Bounds on B₃¹³⁺ (isosceles triangle with apex angle 120°, R = 1 bohr) carried over from other molecules

Two electrons move in the continuum around fixed nuclei: B(1) and B(3) are each a distance R from B(2), at an angle of 120°, where R = 1. In atomic units Ĥ = h₁ + h₂ + 1/r₁₂, with h = −∇²/2 − 5/r_B(1) − 5/r_B(2) − 5/r_B(3). Energies omit the nuclear repulsion, 2·25/1 + 25/1.732 ≈ 64.434. The point group is C2v, with B(1) at (0, 0.87, −0.17), B(2) at (0, 0, 0.33) and B(3) at (0, −0.87, −0.17). How well do certified results for other charges and sizes bound the energy E of its lowest singlet and triplet, with no new integral?

Bounds are rounded outwards (lower ones down, upper ones up), with L/κ and its weighted sum rounded down and the cost of missing charge up. Percentages come from the printed numbers.

Let another molecule have the certified lower bound L, and fit on some of these centres when enlarged κ times. Scaling gives κT − ΣZ/r + 1/r₁₂ ≥ L/κ with its charges Z, where T is the kinetic energy. Averaging over equivalent placings shares those charges out. From a library of solved molecules of comparable charge and size, a linear program picks some, with weights w that use no more repulsion than Ĥ has (Σw ≤ 1), and leave a share t = 1 − Σwκ ≥ 0 of T. If charges totalling z are missing once w is rounded down, they and tT are bounded like a hydrogenic atom, which costs z²/t for singlets and 5z²/(8t) for triplets. Then E is at least Σ wL/κ less that cost. Each row names a molecule, its charges and the centres that it is put on, and κ is the first two centres' distance here over that in the molecule (rounded up if irrational).

singlets of diatomics | L | κ | Z at B(1) | Z at B(2) | L/κ | w
Ne₂¹⁸⁺ (10, 10) on B(1), B(2) | −123.882 | 1/0.8 = 1.25 | 5 | 10 | −99.106 | 0.071
Ne₂¹⁸⁺ (10, 10) on B(1), B(3) | −115.216 | 1.732051/1.25 ≈ 1.38565 | 10 | 0 | −83.150 | 0.25
C₂¹⁰⁺ (6, 6) on B(1), B(2) | −44.857 | 1/1.25 = 0.8 | 3 | 6 | −56.072 | 0.571
O₂¹⁴⁺ (8, 8) on B(1), B(2) | −79.077 | 1/1 = 1 | 4 | 8 | −79.077 | 0.106
weighted sum |  | 0.9979625 | 4.992 | 4.984 | −68.2233 | 0.998

With z = 2·0.008 + 0.016 and t = 0.0020375, E ≥ −68.2233 − 0.5026 = −68.7259.

singlets of up to three centres | L | κ | Z at B(1) | Z at B(2) | L/κ | w
Be₃¹⁰⁺ (4, 4, 4) on B(1), B(2), B(3) | −27.412 | 1/1.25 = 0.8 | 4 | 4 | −34.265 | 0.5
C₃¹⁶⁺ (6, 6, 6) on B(1), B(2), B(3) | −84.373 | 1/0.5 = 2 | 6 | 6 | −42.187 | 0.1
C₃¹⁶⁺ (6, 6, 6) on B(1), B(2), B(3) | −57.372 | 1/1 = 1 | 6 | 6 | −57.372 | 0.4
weighted sum |  | 1 | 5 | 5 | −44.3000 | 1

No charge is missing, so E ≥ −44.3000. From above, the library's best singlet trial function for this shape, that of Be₃¹⁰⁺ (4, 4, 4) on B(1), B(2), B(3), with κ = 0.8, has T ≤ 13.238, 1/r₁₂ ≤ 1.275 and Σ1/r ≥ 2.573 at B(1)/B(3) and 5.334 at B(2), so E ≤ 13.238/0.8² + (1.275 − 10·2.573 − 5·5.334)/0.8 ≤ −43.221.

triplets of diatomics | L | κ | Z at B(1) | Z at B(2) | L/κ | w
Ne₂¹⁸⁺ (10, 10) on B(1), B(3) | −115.216 | 1.732051/1.25 ≈ 1.38565 | 10 | 0 | −83.150 | 0.253
C₂¹⁰⁺ (6, 6) on B(1), B(2) | −44.837 | 1/1.25 = 0.8 | 3 | 6 | −56.047 | 0.487
ON¹³⁺ (8, 7) on B(2), B(1) | −70.569 | 1/1 = 1 | 3.5 | 8 | −70.569 | 0.06
O₂¹⁴⁺ (8, 8) on B(1), B(2) | −79.057 | 1/1 = 1 | 4 | 8 | −79.057 | 0.198
weighted sum |  | 0.99816945 | 4.993 | 4.986 | −68.2193 | 0.998

With z = 2·0.007 + 0.014 and t = 0.00183055, E ≥ −68.2193 − 0.2677 = −68.4870.

triplets of up to three centres | L | κ | Z at B(1) | Z at B(2) | L/κ | w
Be₃¹⁰⁺ (4, 4, 4) on B(1), B(2), B(3) | −26.903 | 1/1.25 = 0.8 | 4 | 4 | −33.629 | 0.5
C₃¹⁶⁺ (6, 6, 6) on B(1), B(2), B(3) | −78.456 | 1/0.5 = 2 | 6 | 6 | −39.228 | 0.1
C₃¹⁶⁺ (6, 6, 6) on B(1), B(2), B(3) | −56.697 | 1/1 = 1 | 6 | 6 | −56.697 | 0.4
weighted sum |  | 1 | 5 | 5 | −43.4161 | 1

No charge is missing, so E ≥ −43.4161. From above, the library's best triplet trial function for this shape, that of Be₃¹⁰⁺ (4, 4, 4) on B(1), B(2), B(3), with κ = 0.8, has T ≤ 15.165, 1/r₁₂ ≤ 0.767 and Σ1/r ≥ 3.223 at B(1)/B(3) and 4.262 at B(2), so E ≤ 15.165/0.8² + (0.767 − 10·3.223 − 5·4.262)/0.8 ≤ −42.270.

Solving this system directly shows the losses. In brackets is each bound's distance from the direct upper bound, relative to the ionization energy (the ion's ground energy, from a separate trial function, less this level's upper bound: −22.756 + 43.252 = 20.496 for ¹A₁, −22.756 + 42.276 = 19.520 for ³B₂):

spin | direct enclosure | direct, without electron repulsion | carried lower bounds | carried upper bound
singlet | [−43.252878, −43.252296] | −45.580 (11%) | −68.7259 (124%), −44.3000 (5.1%) | −43.221 (0.15%)
triplet | [−42.276519, −42.276114] | −43.323 (5.4%) | −68.4870 (134%), −43.4161 (5.8%) | −42.270 (0.031%)